Delsarte–Yudin bounds for 34 particles on a circle with the attractive–repulsive power law r⁶ − 10r²

N = 34 classical particles lie on the unit circle in ℝ², and r is the chord between two. The energy E sums r⁶ − 10r² over all 561 pairs, and E₀ is its minimum. Particles may coincide.

Bounds are rounded outwards (lower ones down, upper ones up). Gaps and the slack on the trial come from the printed bounds.

Write r⁶ − 10r² as f(t), with t = x·y = 1 − r²/2. For a pair at the angle θ put P_k(t) = cos kθ. By the addition theorem, each structure factor S_k = 1 + (1/17) Σ_pairs P_k(t) is a sum of squares. For h = Σ c_k P_k,
E = 578 c₀ − 17 h(1) + Σ_pairs (f − h) + 17 Σ_(k≥1) c_k S_k,
so E₀ ≥ 578 c₀ − 17 h(1) if h ≤ f and c₁, c₂, … ≥ 0. Numerically f = −10.0 P₁ + 12.0 P₂ − 2.00 P₃. The negative P₁ term rules out h = f.

Linear programs find h, and interval arithmetic proves h ≤ f. The dual optimum (uncertified) gives a particle w partners at each contact point t, and its first negative S_k shows the least degree worth trying next.
degree | t (w) with w ≥ 0.01 | f(t) | lower bound | next S_k ≤ −0.002 (k ≤ 34) | seconds
1 | 0.087 (33) | −12.172 | −6829 | S₂ = −31 | 0.03
2 | 0.225 (17.9), 1 (15.1) | −11.776, 0 | −3584.8 | S₇ = −1.8 | 0.02
7 | 0.174 (17.5), 1 (15.5) | −12.012, 0 | −3579.7 | – | 0.04

The best of 300 descents puts the particles on 2 sites, to within r = 0.02: 2 sites holding 17. Pairs of sites lie at t = 0.087 (×1). Its S_k start 18, 0.26, 13, 33, 24, 2.3. Its verified energy gives −3579.7 ≤ E₀ ≤ −3517.5. Random positions average 0, so the correlation energy (the amount that the upper bound saves) is 3518. Relative to the correlation energy, the gap is 94% at degree 1, 1.9% at 2 and 1.8% at 7.

A short certificate is exactly
h = −6.204 + 6.2 P₂,
with h ≤ f proved on 11 subintervals. It has h(1) = −0.004 against f(1) = 0, so E₀ ≥ −3585.9. Its slack on the trial is 68.4. From unrounded values, S₂ supplies 39.9% of that. The table shares out the rest, assigning the trial's pairs to the nearest local minimum of f − h.
t | P₂ | f | h | pairs | share of slack
0.225 | −0.899 | −11.776 | −11.776 | 289 | 58.5%
1 | 1 | 0 | −0.004 | 272 | 1.6%

The same h gives E₀ ≥ −3.102N² + 0.002N for every N.
N | lower | trial's sites × occupancy | upper
32 | −3176.4 | 2×16 | −3115.9
33 | −3378.1 | 1×17 + 1×16 | −3310.6
34 | −3585.9 | 2×17 | −3517.5
35 | −3799.9 | 1×18 + 1×17 | −3724.5
36 | −4020.2 | 2×18 | −3943.6

Must particles come close? If all pairs have r ≥ r₀, h ≤ f is only needed there, and degree 34 gives E ≥ −3578.6 for r₀ = 0.02, E ≥ −3573.0 for r₀ = 0.05 and E ≥ −3365 for r₀ = 0.1. The last exceeds the upper bound, so every ground state has a pair with r < 0.1.